Bound states of a waveguide link with two leads

· · · ↑ · · ·
· · A B · · ·
↑ · · C · · ·
D E F G H I J
K L M N O · ·
· P · Q R S ·
· · · · · T ·

A to T are unit squares. Each arrow continues its row or column to infinity. With hard walls, bound the eigenvalues λₙ of −∇² below the continuum.

Bounds are rounded outwards (lower ones down, upper ones up). Gaps and binding energies come from the printed numbers.

The leads are 1 wide, so the continuum's edge is π² = 9.869604. Hersch's method gives each shared border its own number p, and adds p∫ψ² over that border to the energy on one side and −p∫ψ² on the other, which changes nothing in total. Each piece then separates into intervals with these Robin coefficients at their ends (∞ at walls), and λ₁ is at least the lowest piece's level. The table gives each interval's two coefficients and its ground state, with rounded constants and coordinates measured within the piece, and adds up the exact levels, each rounded down.

piece | x ends: ground state | y ends: ground state | level ≥
A | (∞, −2.8): sinh(2.78x) | (∞, ∞): sin(πy) | −7.72 + 9.86 = 2.14
B | (2.8, ∞): sin(2.43(1−x)) | (−1.9, 2.79): sinh(1.88(1−y) + 0.82) | 5.89 − 3.55 = 2.34
C | (∞, ∞): sin(πx) | (−2.7, 1.9): cosh(2.70(1−y) + 0.87) | 9.86 − 7.32 = 2.54
D | (∞, −0.6): sin(1.05x) | (−0.2, 2.79): sin(1.03(1−y) + 0.35) | 1.10 + 1.05 = 2.15
E | (0.6, −0.5): sinh(0.440x + 0.94) | (−0.1, ∞): sin(1.50(1−y)) | −0.20 + 2.26 = 2.06
F | (0.5, −0.4): sinh(0.311x + 0.73) | (−0.1, ∞): sin(1.50(1−y)) | −0.10 + 2.26 = 2.16
G | (0.4, 0.8): cos(1.03x − 0.37) | (−0.2, 2.7): sin(1.02(1−y) + 0.36) | 1.06 + 1.03 = 2.09
H | (−0.8, 2.7): sinh(0.400(1−x) + 0.15) | (−0.1, ∞): sin(1.50(1−y)) | −0.16 + 2.26 = 2.10
I | (−2.7, 2.8): sinh(2.70(1−x) + 2.0) | (∞, ∞): sin(πy) | −7.29 + 9.86 = 2.57
J | (−2.8, ∞): sinh(2.78(1−x)) | (∞, ∞): sin(πy) | −7.72 + 9.86 = 2.14
K | (∞, −1.2): sinh(0.790x) | (∞, 0.2): sin(1.69y) | −0.63 + 2.85 = 2.22
L | (1.2, −0.2): sin(0.751x + 0.56) | (2.8, 0.1): sin(1.24y + 0.42) | 0.56 + 1.52 = 2.08
M | (0.2, −0.6): cosh(0.772x + 0.26) | (∞, 0.1): sin(1.63y) | −0.60 + 2.66 = 2.06
N | (0.6, 0.4): cos(0.956x − 0.56) | (1.3, 0.2): cos(1.07y − 0.88) | 0.91 + 1.14 = 2.05
O | (−0.4, ∞): sin(1.26(1−x)) | (0.4, 0.1): cos(0.679y − 0.53) | 1.59 + 0.46 = 2.05
P | (∞, ∞): sin(πx) | (∞, −2.8): sinh(2.78y) | 9.86 − 7.72 = 2.14
Q | (∞, 0.4): sin(1.79x) | (∞, −1.3): sinh(0.978y) | 3.20 − 0.96 = 2.24
R | (−0.4, 2): sin(0.718(1−x) + 0.34) | (∞, −0.4): sin(1.26y) | 0.51 + 1.59 = 2.10
S | (−2, ∞): sinh(1.92(1−x)) | (2.8, ∞): sin(2.43(1−y)) | −3.67 + 5.89 = 2.22
T | (∞, ∞): sin(πx) | (∞, −2.8): sinh(2.78y) | 9.86 − 7.72 = 2.14

The leads at B and D, with p = −2.79, have π² − 2.79² ≥ 2.08. So λ₁ ≥ 2.05.

Cutting off a lead 1.5 widths down with a Robin wall of coefficient κ leaves a tail that costs at least its threshold minus κ². So λₙ is at least the smaller of that and the cut region's n-th level, which finite elements bound by Lehmann–Goerisch. The same functions, with tails that decay at the rate κ, give upper bounds. Binding is the edge minus the upper bound.

n | κ | lower | upper | binding/edge | gap/binding
1 | 2.755 | 2.27416 | 2.27419 | 77.0% | 0.00039%
2 | 2.574 | 3.23961 | 3.23964 | 67.2% | 0.00045%
3 | 2.207 | 4.99671 | 4.99676 | 49.4% | 0.0010%
4 | 1.947 | 6.07459 | 6.07465 | 38.5% | 0.0016%
5 | 1.45 | 7.76412 | 7.76419 | 21.3% | 0.0033%
6 | 1.361 | 8.01597 | 8.01613 | 18.8% | 0.0086%
7 | 1.15 | 8.54591 | 8.54611 | 13.4% | 0.015%
8 | 0.8955 | 9.06698 | 9.06731 | 8.13% | 0.041%

Neumann cuts at the arrows' tails leave level 9 at or above 10.02, so exactly eight levels lie below the edge. The maps give the trial probabilities in percent (uncertified), with the sign of ψ, or ± where both signs matter.

n = 1, with under 1% in the leads:
 ·  · <1 <1  ·  ·  ·
 ·  ·  · <1  ·  ·  ·
 1  5 11 18  5 <1 <1
 1  6 12 25 10  ·  ·
 · <1  ·  3  3 <1  ·
 ·  ·  ·  ·  · <1  ·

n = 2, with under 1% in the leads:
  ·   ·  <1  <1   ·   ·   ·
  ·   ·   ·  <1   ·   ·   ·
 +8 +19  +5  −3  −3  <1  <1
 +7 +25  +6  −9  −8   ·   ·
  ·  +1   ·  −3  −3  <1   ·
  ·   ·   ·   ·   ·  <1   ·

n = 3, with under 1% in the leads:
  ·   ·  <1  <1   ·   ·   ·
  ·   ·   ·  −1   ·   ·   ·
 +8  +4 −13 −11  <1  <1  <1
 +6  +5  −8  ±8 +12   ·   ·
  ·  <1   ·  +8 +15  +1   ·
  ·   ·   ·   ·   ·  <1   ·

n = 4, with under 1% in the leads:
  ·   ·  <1  <1   ·   ·   ·
  ·   ·   ·  +1   ·   ·   ·
 +7  ±3  −5 +16 +19  +1  <1
 +5  ±2 −10  ±6  ±6   ·   ·
  ·  <1   ·  −8 −10  −1   ·
  ·   ·   ·   ·   ·  <1   ·

n = 5, with 3% in the leads:
  ·   ·  <1  +1   ·   ·   ·
  ·   ·   ·  +1   ·   ·   ·
+19  ±5  ±3  ±5 −16  −3  <1
 +5 −13  ±6  +9  −8   ·   ·
  ·  −1   ·  +2  <1  <1   ·
  ·   ·   ·   ·   ·  <1   ·

n = 6, with 11% in the leads (rounding makes the sum 99%):
  ·   · +12 +58   ·   ·   ·
  ·   ·   · +12   ·   ·   ·
 <1  <1  <1  ±1  <1  <1  <1
 <1  <1  <1  −2  <1   ·   ·
  ·  <1   ·  <1  +2  +1   ·
  ·   ·   ·   ·   ·  <1   ·

n = 7, with 2% in the leads:
  ·   ·  −1  −3   ·   ·   ·
  ·   ·   ·  ±1   ·   ·   ·
 +3  +6 +10  +5  +1  <1  <1
 −2 −12  −3 −14  ±2   ·   ·
  ·  −3   ·  ±1 +16 +13   ·
  ·   ·   ·   ·   ·  +2   ·

n = 8, with 4% in the leads:
  ·   ·  −1  −2   ·   ·   ·
  ·   ·   ·  +3   ·   ·   ·
 −5 −10  ±5 +13  −4  −1  <1
 +6 +16  ±1  ±2  −4   ·   ·
  ·  +5   ·  <1  +7  +9   ·
  ·   ·   ·   ·   ·  +2   ·